A stack of two layers of electrons

Fermions with the Coulomb interaction fill parallel planes, each with density 1/(πr_s²) and a neutralizing background in that plane, with no tunnelling. In Hartree units, we bound the ground-state energy per particle, ε, for d = 1, 2 and 5.

Layer | Height z | Charge | r_s | Flavours | Principal masses
1 | 0 | −1 | 3 | 2 | 0.5
2 | d | −1 | 3 | 2 | 1, 4

Bounds on ε are rounded outwards (lower ones down, upper ones up). Gaps and the trial's gain come from the printed numbers.

A layer with ν flavours has kinetic energy at least t = 1/(ν m r_s²), and its Fermi sea has the exchange energy −8/(3π√ν r_s), with m the masses' geometric mean and exchange reduced by the ellipse. From above, each layer is independently a sea, a polarized sea or a crystal (a polarized determinant of Gaussians on a triangular lattice). Let x be its share of the particles.

Layer | Share x | t | Exchange | Best state | Kinetic | Potential
1 | 1/2 | 0.11111 | −0.200 | sea | 0.1111 | −0.2001
2 | 1/2 | 0.02778 | −0.194 | polarized | 0.0556 | −0.2747
So Σxt = 0.0694 and ε ≤ −0.154.

From below (Onsager, Lieb–Narnhofer), smear each charge of layer i, and its background, over a ball of radius Rᵢ, and let zᵢⱼ be the layers' distances. By Newton's theorem that can only lower repulsion. The smeared energy is positive, once the self-energies 3x/(5R) are added. A sheet's potential is −2πn|z|, so unsmearing the backgrounds costs xᵢ⟨|zᵢⱼ + h − h′| − zᵢⱼ⟩/r_s,j² for each ordered pair of layers, h and h′ being heights in their balls. Within a layer that's 18xR/(35r_s²). For hollow shells 3/5 and 18/35 become 1/2 and 2/3.

d = 1 | 1 | 2
R | 2.4 | 2.4
R/r_s | 0.80 | 0.80
self-energy | 0.1250 | 0.1250
own background | 0.0686 | 0.0686
The overlap 1–2 (2.4 + 2.4 > 1) costs 0.0529. So ε ≥ 0.0694 − 0.2500 − 0.1372 − 0.0529, which certifies −0.371.

d = 2 | 1 | 2
R | 2.6 | 2.6
R/r_s | 0.87 | 0.87
self-energy | 0.1154 | 0.1154
own background | 0.0743 | 0.0743
The overlap 1–2 (2.6 + 2.6 > 2) costs 0.0191. So ε ≥ 0.0694 − 0.2308 − 0.1486 − 0.0191, which certifies −0.330.

d = 5 | 1 | 2
R | 3.2 | 3.2
R/r_s | 1.1 | 1.1
self-energy | 0.0938 | 0.0938
own background | 0.0914 | 0.0914
The overlap 1–2 (3.2 + 3.2 > 5) costs 0.0002. So ε ≥ 0.0694 − 0.1876 − 0.1828 − 0.0002, which certifies −0.302.

ε ≥ | d = 1 | d = 2 | d = 5
equal shells | −0.391 (R = 1.92) | −0.347 (R = 2.1) | −0.316 (R = 2.6)
unequal shells | −0.391 | −0.347 | −0.316
unequal balls | −0.371 | −0.330 | −0.302
best gap/0.223, the trial's gain over Σxt | 97% | 79% | 66%